Is there a gap in a qubit chain with the move 001 ↔ 100?

Each site of an infinite chain has the states |0⟩, |1⟩, and H = Σhᵢ, where hᵢ acts on 3 consecutive sites as 2P₁ + P₂, with orthogonal projectors on
P₁: |001⟩ + 2|100⟩
P₂: the span of |010⟩, |101⟩, |111⟩
Bound Δ, the infimum of the positive spectrum over all finite defects and domain walls between zero-energy states.

All bounds are rounded outwards (lower ones down, upper ones up). The percentage width comes from the printed bounds, as does the percentage after “at least”, which is rounded down.

The moves conserve the count N(1). Up to period 3, the repeating pattern on which no term acts is 0.

Upper bounds. H maps a finite defect in such patterns only to other shapes and positions of it, and any positive level among these is at least Δ (z is the Bloch phase per step, tried at ±1). A search of hundreds of defects for low levels gave these examples:
- …000 1 000… only hops, in steps of 2. On it 5H = 15 + 4z + 4z⁻¹. At z = −1 this is 7/5.
- …000 11 000… reaches more than 1000 shapes. Keeping 3, 10, 40, 200, 1000 of them, always adding the narrowest neighbour (widths up to 6, 20, 80, 400, 2000), and minimizing ⟨H²⟩/⟨H⟩, which ignores zero modes, gives Δ ≤ 1.399, 1.3601, 1.3601, 1.3601, 1.3601, the last at z = 1.

On 4 sites, h₁+h₂ splits the strings on which it acts into connected classes:
0001 0100: [[2,4], [4,13]]/5, characteristic polynomial 5x² − 15x + 2, eigenvalues (15 − √185)/10, (15 + √185)/10
0010 1000: [[7,4], [4,8]]/5, characteristic polynomial 5x² − 15x + 8, eigenvalues (15 − √65)/10, (15 + √65)/10
0011 1001 1100: [[2,4,0], [4,10,4], [0,4,8]]/5, eigenvalues 0, 6/5, 14/5
0101 (and 2 more with this spectrum): 2
0111 (and 3 more with this spectrum): 1

On 5 sites, h₁+h₂+h₃ has these classes:
00001 00100 10000 (and 2 more with this spectrum): [[2,4,0], [4,15,4], [0,4,8]]/5, characteristic polynomial 25x³ − 125x² + 134x − 16, eigenvalues 0.136, 1.33, 3.53
00010 01000: [[7,4], [4,13]]/5, eigenvalues 1, 3
00101 10001 10100: [[12,4,0], [4,10,4], [0,4,18]]/5, eigenvalues 6/5, 14/5, 4
00111 10011 11001 11100: [[7,4,0,0], [4,10,4,0], [0,4,10,4], [0,0,4,13]]/5, characteristic polynomial 25x⁴ − 200x³ + 543x² − 572x + 188, eigenvalues 0.603, 1.43, 2.57, 3.40
01010 (and 2 more with this spectrum): 3
01011 (and 5 more with this spectrum): 2
01101 (and 3 more with this spectrum): 1

A short certificate, checked exactly, is M = 0.35{h₁,h₂} + 0.45{h₂,h₃} + 0.13{h₃,h₄} + 0.07{h₄,h₅} + 0.51{h₁,h₃} + 0.38{h₂,h₄} + 0.11{h₃,h₅} + 0.15{h₁,h₄} + 0.85{h₂,h₅} + {h₁,h₅} + ΣᵢΣ_P aᵢ(P) g(P) Pᵢ ≥ 0, where h = Σg(P) P:
projector | g | a₁, a₂, a₃, a₄, a₅ | g − Σa
P₁ | 2 | 0.37, 0.3, 0.33, 0.16, 0.07 | 0.77
P₂ | 1 | −0.55, −0.25, 0.38, 0.29, 0.36 | 0.77
The anticommutators have total weight 1 at each distance up to 4, as in H², and farther terms commute and have products ≥ 0. So the translates of M add up to at most H² − 0.77H, and Δ ≥ 0.77.

Lower bounds. Let εₘ be the least nonzero level of m consecutive terms with open ends. Terms more than 2 apart commute, so their products are ≥ 0, and ‖h‖ ≤ 2. Squaring the block and adding its translates, as Knabe did, then gives Δ ≥ (mεₘ − 2² × 2)/(m − 2), which no length below makes positive. More flexibly, a semidefinite program makes Σᵢⱼhᵢhⱼ/(m − |i − j|) − γΣhᵢ/m + Y⊗1 − 1⊗Y ≥ 0 on the block, where Y acts on the excited states of m − 1 terms, within each class of strings that they connect. Over all translates Y cancels and only distant products are missing, so H² ≥ γH and Δ ≥ γ.
m | largest matrix | εₘ ≥ | in the class of | unknowns in Y | γ | seconds
3 | 4 | 0.1362 | 00001 | 16 | fails (≈ −1.1) | 0.02
4 | 6 | 0.1370 | 000011 | 50 | 0.999 | 0.1
5 | 10 | 0.1521 | 0000001 | 127 | 1.22 | 0.3
6 | 15 | 0.1537 | 00000001 | 330 | 1.283 | 0.5
7 | 21 | 0.1536 | 000000001 | 877 | 1.333 | 1
8 | 35 | 0.1538 | 0000000001 | 2378 | 1.343 | 5
9 | 56 | 0.1538 | 00000000001 | 6557 | 1.3543 | 39

What mattered at m = 7. Each version of that inequality is limited by a worst block state (uncertified), whose products at distance 0, 1, … add up to about the best γ, in units of its energy. With Y = 0 it has <1, <1, <1, 4, 5, 52, 39% of its energy on successive terms, whereas Y forces equal shares.
version | % of its energy in the leading parts of h | products by distance | γ
Y = 0 | P₂: 56, P₁: 44 | 1.441, −1.203, −0.343, ≈0, ≈0, ≈0, ≈0 | none
no products beyond distance 2 | P₁: 62, P₂: 38 | 1.621, −0.134, −0.754 | 0.733
full | P₁: 73, P₂: 27 | 1.725, −0.039, −0.843, 0.221, 0.190, 0.045, 0.035 | 1.333

So 1.3543 ≤ Δ ≤ 1.3601, a width of 0.43% of the upper bound. The level ε₉ ≤ 0.1539, with ≈0, <1, ≈0, 1, <1, 5, 3, 56, 35% of its energy on successive terms, lies at least 88% below Δ: the ends put it inside the bulk gap.